H₅⁴⁺ as an irregular planar cluster, lowest π state: a lower bound from the local energy, built term by term

An electron moves around these fixed nuclei, with positions (x, y, z) in bohr:
  1: charge 1 at (−0.6, 1.5, 0)
  2: charge 1 at (−1, −2.4, 0)
  3: charge 1 at (1.8, −1.2, 0)
  4: charge 1 at (−3.6, 0.9, 0)
  5: charge 1 at (3.4, 1.2, 0)
E is the lowest level that is odd in z. In atomic units, without the constant repulsion between the nuclei, H = −∇²/2 + V, where V is the sum over the nuclei of −(charge)/(distance from the nucleus). The lowest such state is χ = z times a positive function, as it has no nodes beyond those that its symmetry forces. Since ∇²χ = 0, ∇²(χf) = χΔf, where Δf = ∇²f + 2∇χ·∇f/χ.
A variational calculation with many Gaussians gives E ≈ −1.1122 (computed). The task is to prove a lower bound without a basis set.

Terms that are alike share a coefficient, and are written as sums:
  Σ is over all the nuclei
  Σ_A is over nucleus 1
  Σ_B is over nucleus 2
  Σ_C is over nucleus 3
  Σ_D is over nucleus 4
  Σ_F is over nucleus 5
  Σ_K is over the pair (3, 5), 2.9 apart
  Σ_L is over the pair (1, 4), 3.1 apart
  Σ_M is over the pair (2, 3), 3.0 apart
  Σ_N is over the pair (1, 3), 3.6 apart
  Σ_P is over the pair (1, 5), 4.0 apart
Inside a sum, a is the electron's distance from the first nucleus and b from the second. So |∇a| = 1 and Δa = 4/a, and c = ∇a·∇b is the cosine of the angle between the directions to the two nuclei. Also r² = x² + y² + z².

The local energy of φ = χ exp(−S) is
  W = Hφ/φ = V + ΔS/2 − |∇S|²/2.
For any state ψ of this symmetry, integration by parts gives ⟨ψ|H − W|ψ⟩ = ∫|∇ψ − ψ∇φ/φ|²/2 ≥ 0, so E ≥ inf W (Barta's inequality). Here S must be finite inside the region. It may have cusps, but no kink across a surface, which would add a delta function to W. W is concave in the coefficients of S, so optimizing them is a convex problem with one constraint for each configuration, and only a few constraints are active. Adding a multiple of f to S changes W at the rate Δf/2 − ∇S·∇f. It can raise the best bound by at most its coefficient times the sum of these rates, weighted by the active constraints' Lagrange multipliers. Limits are for ε → 0⁺. Where W diverges, the constraint is that its leading coefficient is not negative, and the rates are those of that coefficient. The rates use the printed coefficients. Multipliers and optimized values are only computed. The multipliers add up to 1, apart from those where W diverges, and negligible ones are left out. “Proved” means that W ≥ the bound was verified for all configurations by interval arithmetic on boxes, with 1/r as a coordinate far away, and with each pole bounded through its coefficient. Proved bounds are rounded down, and the gaps and their percentages come from the bounds and E as printed.

Start with S = α Σ_A(a) + β Σ_B(a) + γ Σ_C(a) + δ Σ_D(a) + η Σ_F(a), a product of orbitals on all the nuclei. W's poles at the nuclei must not be negative, so α ≥ 1/2, β ≥ 1/2, γ ≥ 1/2, δ ≥ 1/2 and η ≥ 1/2. But far away all the ∇a are parallel, so |∇S|² tends to at least 25/4, and the best bound is only −25/8. S needs each cusp only near its own nucleus.

Each new term comes from a scan of simple ones, with additive constants sized from the variational calculation. Every candidate in turn is added, with all the coefficients roughly optimized, and one is picked by how close its bound comes to the computed E, with a penalty for a long formula. The other candidates shown are sampled afterwards, favouring those that gain, but leaving out any that beat it or nearly tie. Pairs of the candidates shown are tried too, though some may be skipped. A pair is kept only if it looks clearly better than those tried that include the term picked and have no tiny coefficient. The search also tries dropping a term that it added earlier, or changing any additive constant in it. These tries are reported only when they are adopted.

Round 1. About 370 candidates are tried for a term ζf, including these:
  f = Σ_P(ab/(1 + a + b)), Δf = Σ_P(4a/(b(1 + a + b)) + 4b/(a(1 + a + b)) + 2c/(1 + a + b) − 2a(3 + c)/(1 + a + b)² − 2b(3 + c)/(1 + a + b)² + 4ab(1 + c)/(1 + a + b)³).
  f = ln(Σ(exp(−0.4a))), for which, with m for the sum, ∇m = Σ((−0.4 exp(−0.4a))∇a), Δm = Σ((0.16 − 1.6/a) exp(−0.4a)) and Δf = Δm/m − |∇m|²/m².
  f = Σ_D(1/(2 + a²)), Δf = Σ_D(8a²/(2 + a²)³ − 10/(2 + a²)²).
  f = Σ_P((a − b)³), Δf = Σ_P(−12a²/b + 48a + 12b²/a − 48b − 12ac + 12bc).
With all the coefficients optimized again:
  f | best ζ | bound
  Σ_P(ab/(1 + a + b)) | 1.4 | −1.855
  ln(Σ(exp(−0.4a))) | −2.1 | −1.137
  Σ_D(1/(2 + a²)) | no gain (meaning under about 1% of what is left to gain)
  Σ_P((a − b)³) | no gain
Keep ln(Σ(exp(−0.4a))), so that S = α Σ_A(a) + β Σ_B(a) + γ Σ_C(a) + δ Σ_D(a) + η Σ_F(a) + ζ ln(Σ(exp(−0.4a))).
With ζ = −2.1, η = 0.006, δ = 0.009, γ = 0.14, β = 0.059 and α = 0.15, E ≥ −1.139 is proved, which leaves a gap of 0.027 to the computed E.
At the optimum, the active constraints are:
  (1) (−0.26, −0.11, 2.13), 2.7 from nucleus 1: multiplier 0.712
  (2) (3, −1.8, 0), 1.3 from nucleus 3: multiplier 0.14
  (3) (−0.9, 3, 0), 1.5 from nucleus 1: multiplier 0.11
  (4) (−1.6, −3.1, 0), 0.92 from nucleus 2: multiplier 0.03
  (5) (3.8, 1.4, 0), 0.45 from nucleus 5: multiplier 0.008

Round 2. About 310 candidates are tried for a term κf, including these:
  f = ln(0.5 Σ_A(exp(−0.6a)) + Σ_B(exp(−0.6a)) + Σ_C(exp(−0.6a)) + Σ_D(exp(−0.6a)) + Σ_F(exp(−0.6a))).
  f = Σ_M(ln(2 + (a − b)²)), Δf = Σ_M(8(a − b)/(a(2 + (a − b)²)) − 8(a − b)/(b(2 + (a − b)²)) + 4(1 − c)/(2 + (a − b)²) + 8(a − b)²(c − 1)/(2 + (a − b)²)²).
  f = √(20 + r²), Δf = 5/√(20 + r²) − r²/((20 + r²)√(20 + r²)).
  f = Σ_D(a²/(10 + a)), Δf = Σ_D(10/(10 + a) − 8a/(10 + a)² + 2a²/(10 + a)³).
  f = Σ_P(1/(a + b)), Δf = Σ_P(−4/(a(a + b)²) − 4/(b(a + b)²) + 4(1 + c)/(a + b)³).
  f = ln(Σ(a)), for which, with m for the sum, ∇m = Σ((1)∇a), Δm = Σ(4/a) and Δf = Δm/m − |∇m|²/m².
With all the coefficients optimized again:
  f | rates at (1), (2), (3), (4), (5) | weighted sum | best κ | bound
  ln(0.5 Σ_A(exp(−0.6a)) + Σ_B(exp(−0.6a)) + Σ_C(exp(−0.6a)) + Σ_D(exp(−0.6a)) + Σ_F(exp(−0.6a))) | 0.056, −0.10, 0.056, −0.39, −1.5 | 0.0083 | 0.16 | −1.1364
  Σ_M(ln(2 + (a − b)²)) | 0.46, −0.44, 0.099, −0.86, −0.21 | 0.25 | 0.0033 | −1.1369
  √(20 + r²) | 0.13, −0.23, −0.16, −0.26, −0.38 | 0.032 | 0.49 | −1.1282
  Σ_D(a²/(10 + a)) | 0.107, −0.461, 0.0898, −0.0125, −0.500 | 0.017 | 0.098 | −1.1367
  Σ_P(1/(a + b)) | 0.0062, 0.013, 0.0094, 0.013, −0.086 | 0.0070 | 0.54 | −1.1344
  ln(Σ(a)) | 0.0054, −0.067, −0.066, −0.061, 0.013 | −0.015 | −0.78 | −1.1294
Keep √(20 + r²), so that S = α Σ_A(a) + β Σ_B(a) + γ Σ_C(a) + δ Σ_D(a) + η Σ_F(a) + ζ ln(Σ(exp(−0.4a))) + κ√(20 + r²).
With κ = 0.5, ζ = −2.8, η = −0.1, δ = −0.09, γ = 0.004, β = −0.056 and α = −0.004, E ≥ −1.1286 is proved, which leaves a gap of 0.016.
At the optimum, the active constraints are:
  (1) (−1.2, −0.2, 1), 2.1 from nucleus 1: multiplier 0.34
  (2) (3.4, −2.2, 0), 1.9 from nucleus 3: multiplier 0.27
  (3) (0.95, −0.1, 2.03), 2.5 from nucleus 3: multiplier 0.22
  (4) (−0.7, 3.5, 0), 2.0 from nucleus 1: multiplier 0.17

Round 3. About 300 candidates are tried for a term νf, including these:
  f = Σ_L(a/(10 + b)), Δf = Σ_L(4/(a(10 + b)) − 4a/(b(10 + b)²) − 2c/(10 + b)² + 2a/(10 + b)³).
  f = ln(Σ(1/(5 + a)²)), for which, with m for the sum, ∇m = Σ((−2/(5 + a)³)∇a), Δm = Σ(6/(5 + a)⁴ − 8/(a(5 + a)³)) and Δf = Δm/m − |∇m|²/m².
  f = ln(Σ(1/(5 + a)⁴)), for which, with m for the sum, ∇m = Σ((−4/(5 + a)⁵)∇a), Δm = Σ(20/(5 + a)⁶ − 16/(a(5 + a)⁵)) and Δf = Δm/m − |∇m|²/m².
  f = Σ_K(ab/(10 + a + b)), Δf = Σ_K(4a/(b(10 + a + b)) + 4b/(a(10 + a + b)) + 2c/(10 + a + b) − 2a(3 + c)/(10 + a + b)² − 2b(3 + c)/(10 + a + b)² + 4ab(1 + c)/(10 + a + b)³).
  f = ln(Σ(1/(1 + a)⁴)), for which, with m for the sum, ∇m = Σ((−4/(1 + a)⁵)∇a), Δm = Σ(20/(1 + a)⁶ − 16/(a(1 + a)⁵)) and Δf = Δm/m − |∇m|²/m².
  f = Σ_M((a − b)⁴), Δf = Σ_M(16(a − b)³/a − 16(a − b)³/b + 24(1 − c)(a − b)²).
  f = Σ_K(ab/(1 + a + b)), Δf = Σ_K(4a/(b(1 + a + b)) + 4b/(a(1 + a + b)) + 2c/(1 + a + b) − 2a(3 + c)/(1 + a + b)² − 2b(3 + c)/(1 + a + b)² + 4ab(1 + c)/(1 + a + b)³).
With all the coefficients optimized again:
  f | rates at (1), (2), (3), (4) | weighted sum | best ν | bound
  Σ_L(a/(10 + b)) | 0.037, −0.030, 0.0028, −0.0074 | 0.0038 | 0.92 | −1.1268
  ln(Σ(1/(5 + a)²)) | −0.092, 0.081, 0.0066, 0.081 | 0.0058 | 0.74 | −1.1241
  ln(Σ(1/(5 + a)⁴)) | −0.15, 0.15, 0.041, 0.16 | 0.026 | 0.22 | −1.1233
  Σ_K(ab/(10 + a + b)) | 0.062, −0.012, 0.063, −0.14 | 0.0079 | 0.19 | −1.1273
  ln(Σ(1/(1 + a)⁴)) | 0.0031, 0.41, 0.25, 0.42 | 0.24 | 0.021 | −1.1236
  Σ_M((a − b)⁴) | 3.7, −8.9, 6.2, 0.49 | 0.30 | no gain
  Σ_K(ab/(1 + a + b)) | 0.068, −0.071, 0.061, −0.20 | −0.017 | −0.11 | −1.1272
Keep ln(Σ(1/(5 + a)⁴)), so that S = α Σ_A(a) + β Σ_B(a) + γ Σ_C(a) + δ Σ_D(a) + η Σ_F(a) + ζ ln(Σ(exp(−0.4a))) + κ√(20 + r²) + ν ln(Σ(1/(5 + a)⁴)).
With ν = 0.22, κ = 0.44, ζ = −3.05, η = −0.094, δ = −0.08, γ = 0.018, β = −0.052 and α = 0.009, E ≥ −1.1237 is proved, which leaves a gap of 0.012.
At the optimum, the active constraints with the largest multipliers are:
  (1) (0.4, 0, 2.7), 3.2 from nucleus 1: multiplier 0.466
  (2) (−1.2, −0.3, 0), 1.9 from nucleus 1: multiplier 0.21
  (3) (3, −1.7, 0), 1.3 from nucleus 3: multiplier 0.17
  (4) (−0.7, 3, 0), 1.5 from nucleus 1: multiplier 0.09

Round 4. About 300 candidates are tried for a term τf, including these:
  f = Σ_P(ln(a² + b²)), Δf = Σ_P(20/(a² + b²) − 4a²/(a² + b²)² − 4b²/(a² + b²)² − 8abc/(a² + b²)²).
  f = ln(20 + r²), Δf = 10/(20 + r²) − 4r²/(20 + r²)².
  f = Σ_M(a/(a + b)), Δf = Σ_M(4/(a(a + b)) − 2(3 + c)/(a + b)² − 4a/(b(a + b)²) + 4a(1 + c)/(a + b)³).
  f = Σ_M(ab/(10 + a + b)), Δf = Σ_M(4a/(b(10 + a + b)) + 4b/(a(10 + a + b)) + 2c/(10 + a + b) − 2a(3 + c)/(10 + a + b)² − 2b(3 + c)/(10 + a + b)² + 4ab(1 + c)/(10 + a + b)³).
  f = Σ_N((a − b)²), Δf = Σ_N(20 − 8a/b − 8b/a − 4c).
  f = Σ_N(a/(10 + b)), Δf = Σ_N(4/(a(10 + b)) − 4a/(b(10 + b)²) − 2c/(10 + b)² + 2a/(10 + b)³).
With all the coefficients optimized again:
  f | best τ | bound
  Σ_P(ln(a² + b²)) | −0.023 | −1.1226
  ln(20 + r²) | no gain
  Σ_M(a/(a + b)) | 0.22 | −1.1217
  Σ_M(ab/(10 + a + b)) | 0.055 | −1.1229
  Σ_N((a − b)²) | −0.0030 | −1.1210
  Σ_N(a/(10 + b)) | −0.85 | −1.1213
Keep Σ_N((a − b)²), so that S = α Σ_A(a) + β Σ_B(a) + γ Σ_C(a) + δ Σ_D(a) + η Σ_F(a) + ζ ln(Σ(exp(−0.4a))) + κ√(20 + r²) + ν ln(Σ(1/(5 + a)⁴)) + τ Σ_N((a − b)²).
With τ = −0.003, ν = 0.14, κ = 0.45, ζ = −2.74, η = −0.057, δ = −0.06, γ = 0.022, β = −0.0283 and α = 0.012, E ≥ −1.1215 is proved, which leaves a gap of 0.0093.

So far, S = 0.012 Σ_A(a) − 0.0283 Σ_B(a) + 0.022 Σ_C(a) − 0.06 Σ_D(a) − 0.057 Σ_F(a) − 2.74 ln(Σ(exp(−0.4a))) + 0.45√(20 + r²) + 0.14 ln(Σ(1/(5 + a)⁴)) − 0.003 Σ_N((a − b)²)
gives E ≥ −1.1215. The gap is 0.84% of the binding energy, −E.

The search went further. Those steps are left out, as each gained little or was not proved, but they did lead to a better bound. The best one proved is E ≥ −1.1194, which leaves a gap of 0.0072, and comes from
  S = 0.021 Σ_A(a) − 0.0326 Σ_B(a) + 0.0116 Σ_C(a) − 0.066 Σ_D(a) − 0.06 Σ_F(a) − 2.773 ln(Σ(exp(−0.4a))) + 0.45√(20 + r²) + 0.18 ln(Σ(1/(5 + a)⁴)) − 0.003 Σ_N((a − b)²) − 0.0007 Σ_K((a − b)³) − 2.5 Σ_M(1/(20 + ab)).